Is there a gap in a weighted Fredkin chain?

Each site of an infinite chain has the states |u⟩, |d⟩, and H = Σhᵢ, where hᵢ acts on 3 consecutive sites as P₁ + 2P₂ + P₃, with orthogonal projectors on
P₁: |udu⟩ − |uud⟩
P₂: |dud⟩ − 2|udd⟩
P₃: |uuu⟩
Bound Δ, the infimum of the positive spectrum over all finite defects and domain walls between zero-energy states.

All bounds are rounded outwards (lower ones down, upper ones up). The percentage width comes from the printed bounds, as does the percentage after “at least”, which is rounded down.

The moves conserve the count N(d). Up to period 3, the repeating pattern on which no term acts is d.

Upper bounds. H maps a finite defect in such patterns only to other shapes and positions of it, and any positive level among these is at least Δ (z is the Bloch phase per step, tried at ±1). A search of hundreds of defects for low levels gave this example:
- …ddd u ddd… only hops, in steps of 1. On it 5H = 10 − 4z − 4z⁻¹. At z = 1 this is 2/5.

On 4 sites, h₁+h₂ splits the strings on which it acts into connected classes:
uuuu: 2
uuud uudu uduu: [[3,−1,0], [−1,2,−1], [0,−1,1]]/2, characteristic polynomial (x − 1)(4x² − 8x + 1), eigenvalues (2 − √3)/2, 1, (2 + √3)/2
uudd udud: [[21,−13], [−13,9]]/10, characteristic polynomial 5x² − 15x + 1, eigenvalues (15 − √205)/10, (15 + √205)/10
uddu duud dudu: [[16,0,−8], [0,5,−5], [−8,−5,9]]/10, characteristic polynomial x(5x² − 15x + 9), eigenvalues 0, (15 − 3√5)/10, (15 + 3√5)/10
uddd dudd ddud: [[8,−4,0], [−4,10,−4], [0,−4,2]]/5, eigenvalues 0, 6/5, 14/5
duuu: 1

On 5 sites, h₁+h₂+h₃ has these lowest classes:
uuuud uuudu uuduu uduuu: [[5,−1,0,0], [−1,4,−1,0], [0,−1,2,−1], [0,0,−1,3]]/2, characteristic polynomial (x − 2)(2x³ − 10x² + 14x − 5), eigenvalues 0.548, 1.60, 2, 2.85
uuudd uudud uuddu uduud ududu: [[31,−13,0,0,0], [−13,14,0,−5,0], [0,0,21,0,−13], [0,−5,0,10,−5], [0,0,−13,−5,14]]/10, characteristic polynomial 400x⁵ − 3600x⁴ + 10860x³ − 12500x² + 4865x − 381, eigenvalues 0.103, 0.559, 1.37, 3.14, …
uuddd ududd uddud duudd dudud: [[21,−13,0,0,0], [−13,25,−8,0,0], [0,−8,20,0,−8], [0,0,0,21,−13], [0,0,−8,−13,13]]/10, characteristic polynomial 625x⁵ − 6250x⁴ + 21850x³ − 30975x² + 14864x − 764, eigenvalues 0.0582, 0.832, 2.04, 3.19, …
udduu duuud duudu duduu: [[16,0,0,−8], [0,15,−5,0], [0,−5,10,−5], [−8,0,−5,9]]/10, characteristic polynomial 20x⁴ − 100x³ + 161x² − 87x + 8, eigenvalues 0.115, 0.882, 1.78, 2.22
udddu duddu dduud ddudu: [[16,−8,0,0], [−8,20,0,−8], [0,0,5,−5], [0,−8,−5,9]]/10, characteristic polynomial x(25x³ − 125x² + 179x − 74), eigenvalues 0, 0.736, 1.41, 2.86

Lower bounds. Let εₘ be the least nonzero level of m consecutive terms with open ends. Terms more than 2 apart commute, so their products are ≥ 0, and ‖h‖ ≤ 2. Squaring the block and adding its translates, as Knabe did, then gives Δ ≥ (mεₘ − 2² × 2)/(m − 2), which no length below makes positive. More flexibly, a semidefinite program makes Σᵢⱼhᵢhⱼ/(m − |i − j|) − γΣhᵢ/m + Y⊗1 − 1⊗Y ≥ 0 on the block, where Y acts on the excited states of m − 1 terms, within each class of strings that they connect. Over all translates Y cancels and only distant products are missing, so H² ≥ γH and Δ ≥ γ.
m | largest matrix | εₘ ≥ | in the class of | unknowns in Y | γ | seconds
3 | 5 | 0.0581 | uuddd | 17 | fails (≈ −0.28) | 0.02
4 | 9 | 0.0554 | uudddd | 65 | 0.194 | 0.05
5 | 14 | 0.0547 | uuddddd | 219 | 0.302 | 0.09
6 | 28 | 0.0545 | uudddddd | 749 | 0.353 | 0.3
7 | 48 | 0.0544 | uuddddddd | 2561 | 0.399999 | 2
8 | 90 | 0.0544 | uudddddddd | – | not run | 0.05
9 | 165 | 0.0544 | uuddddddddd | – | not run | 0.1

What mattered at m = 6. Each version of that inequality is limited by a worst block state (uncertified), whose products at distance 0, 1, … add up to about the best γ, in units of its energy. With Y = 0 it has ≈0, ≈0, <1, 4, 63, 33% of its energy on successive terms, whereas Y forces equal shares.
version | % of its energy in the leading parts of h | products by distance | γ
Y = 0 | P₁: 65, P₂: 35 | 1.347, −1.516, −0.026, 0.0002, ≈0, ≈0 | none
no products beyond distance 2 | P₁: 68, P₂: 24, P₃: 8 | 1.2429, −1.2106, 0.0442 | 0.0764
full | P₁: 65, P₂: 20, P₃: 15 | 1.205, −1.222, 0.151, 0.110, 0.080, 0.029 | 0.353

So 0.399999 ≤ Δ ≤ 2/5, a width of under 0.001% of the upper bound. The level ε₉ ≤ 0.0545, with ≈0, ≈0, ≈0, ≈0, <1, 1, 5, 66, 28% of its energy on successive terms, lies at least 86% below Δ: the ends put it inside the bulk gap.